Relaxation rate of a kinetically constrained spin chain

In equilibrium the sites of an infinite chain independently hold 0 or 1, with probabilities 1/2 and 1/2. Site i is redrawn at rate 1 in the surroundings 0·1, 1·1 and at rate 3 in the surroundings 1·0 (the dot is site i), and is frozen otherwise. Bound the generator's gap Δ.

All bounds are rounded outwards (lower ones down, upper ones up). The percentage width comes from the printed bounds.

Minus the generator is H = Σhᵢ, where hᵢ = g(1 − average over site i), and the rate g depends on the context, which is written with a dot for that site. A site with 1 on its right is always mobile, so that string can spread to free any site, and only constants are invariant.

On 2 free sites (in parentheses) between fixed ones, the nonzero blocks of H are
0(00,01,10,11)1: [[1,−1,0,0], [−1,2,0,−1], [0,0,1,−1], [0,−1,−1,2]]/2, characteristic polynomial x(x − 1)(2x² − 4x + 1), eigenvalues 0, (2 − √2)/2, 1, (2 + √2)/2
0(01,10,11)0: [[1,0,−1], [0,3,−3], [−1,−3,4]]/2, characteristic polynomial x(4x² − 16x + 9), eigenvalues 0, (4 − √7)/2, (4 + √7)/2
1(00,01,10,11)0: [[3,0,−3,0], [0,1,0,−1], [−3,0,6,−3], [0,−1,−3,4]]/2, characteristic polynomial x(2x³ − 14x² + 24x − 9), eigenvalues 0, 0.522, 1.87, 4.61
1(00,01,10,11)1: [[4,−1,−3,0], [−1,2,0,−1], [−3,0,4,−1], [0,−1,−1,2]]/2, characteristic polynomial x(x − 1)(x² − 5x + 5), eigenvalues 0, 1, (5 − √5)/2, (5 + √5)/2

On 3 free sites, the slowest blocks of H are
0(000,001,010,011,100,101,110,111)1: [[1,−1,0,0,0,0,0,0], [−1,2,0,−1,0,0,0,0], [0,0,2,−1,0,0,−1,0], [0,−1,−1,3,0,0,0,−1], [0,0,0,0,4,−1,−3,0], [0,0,0,0,−1,2,0,−1], [0,0,−1,0,−3,0,5,−1], [0,0,0,−1,0,−1,−1,3]]/2, characteristic polynomial x(x − 1)(16x⁶ − 160x⁵ + 596x⁴ − 1052x³ + 906x² − 340x + 37), eigenvalues 0, 0.176, 0.692, 1, 1.34, …
0(001,010,011,100,101,110,111)0: [[1,0,−1,0,0,0,0], [0,4,−3,0,0,−1,0], [−1,−3,5,0,0,0,−1], [0,0,0,3,0,−3,0], [0,0,0,0,1,0,−1], [0,−1,0,−3,0,7,−3], [0,0,−1,0,−1,−3,5]]/2, characteristic polynomial x(x − 1)(8x⁵ − 96x⁴ + 392x³ − 634x² + 360x − 63), eigenvalues 0, 0.335, 0.551, 1, 2.22, …

Upper bounds. A test function Σₓe^(ikx)uₓ gives Δ ≤ f/S, its Dirichlet form over its variance, per site. Below, [w] is 1 where the string w occurs and 0 elsewhere. For u = [000000] at k = 0, f sums probability × rate × |change|² over one direction of each move that contributes: 00000(1→0)1 1/128 × 1/2 × 1; 1(1→0)00000 1/128 × 3/2 × 1. S is the Fourier sum of the covariances at all distances. The best few distinct bounds from each length of string, with k the best multiple of π/2 or π/3 for each u:
u | mean | covariance at distance 0, 1, … | k | S | f | Δ ≤
[0] | 1/2 | 1/4 | 0 | 1/4 | 5/16 | 5/4
[00] | 1/4 | 3/16, 1/16 | 0 | 5/16 | 1/4 | 4/5
[01] | 1/4 | 3/16, −1/16 | 0 | 1/16 | 1/16 | 1
[000] | 1/8 | 7/64, 3/64, 1/64 | 0 | 15/64 | 1/8 | 8/15
[101] | 1/8 | 7/64, −1/64, 1/64 | π | 11/64 | 3/16 | 12/11
[0000] | 1/16 | 15/256, 7/256, 3/256, 1/256 | 0 | 37/256 | 1/16 | 16/37
[00000] | 1/32 | 31/1024, 15/1024, 7/1024, 3/1024, … | 0 | 83/1024 | 1/32 | 32/83
[000000] | 1/64 | 63/4096, 31/4096, 15/4096, 7/4096, … | 0 | 177/4096 | 1/64 | 64/177
Optimizing u on 2, 3, 7, 9 sites (2, 4, 64, 256 parameters, 0.4 s) gives Δ ≤ 0.610, 0.380, 0.213, 0.187 at k = 0.

Lower bounds. Let εₘ be the least nonzero level of m consecutive terms with the worst fixed boundary. Terms more than 1 apart commute, so their products are ≥ 0, and ‖h‖ ≤ 3. Squaring the block and adding its translates, as Knabe did, then gives Δ ≥ (mεₘ − 3)/(m − 1), which no length below makes positive. More flexibly, a semidefinite program makes Σᵢⱼhᵢhⱼ/(m − |i − j|) − γΣhᵢ/m + Y⊗1 − 1⊗Y ≥ 0 on the block, where Y acts on the excited states of m − 1 terms, within each class of strings that they connect. Over all translates Y cancels and only distant products are missing, so H² ≥ γH and Δ ≥ γ.
m | largest matrix | εₘ ≥ | that boundary | unknowns in Y | γ | seconds
2 | 4 | 0.2928 | 0…1 | 3 | fails (≈ −0.62) | 0.01
3 | 8 | 0.1763 | 0…1 | 21 | fails (≈ −0.050) | 0.02
4 | 16 | 0.1254 | 0…1 | 105 | 0.0360 | 0.05
5 | 32 | 0.0990 | 0…1 | 465 | 0.0377 | 0.1
6 | 64 | 0.0834 | 0…1 | 1953 | 0.0379 | 2
7 | 128 | 0.0733 | 0…1 | 8001 | 0.0379 | 89
8 | 256 | 0.0663 | 0…1 | – | not run | 0.2

What mattered at m = 6. Each version of that inequality is limited by a worst block state (uncertified), whose products at distance 0, 1, … add up to about the best γ, in units of its energy. With Y = 0 it has 9, 22, 26, 24, 15, 4% of its energy on successive terms, whereas Y forces equal shares.
version | % of its energy in the leading contexts | products by distance | γ
Y = 0 | 1·0: 82, 1·1: 14, 0·1: 4 | 2.640, −3.095, 0.209, 0.029, 0.003, 0.0002 | none
no products beyond distance 1 | 1·0: 72, 1·1: 20, 0·1: 8 | 2.441, −2.651 | none
full | 0·1: 90, 1·1: 6, 1·0: 4 | 1.0684, −1.0837, 0.0484, 0.0044, 0.0004, 0.0001 | 0.0379

So 0.0379 ≤ Δ ≤ 0.187, a width of 80% of the upper bound.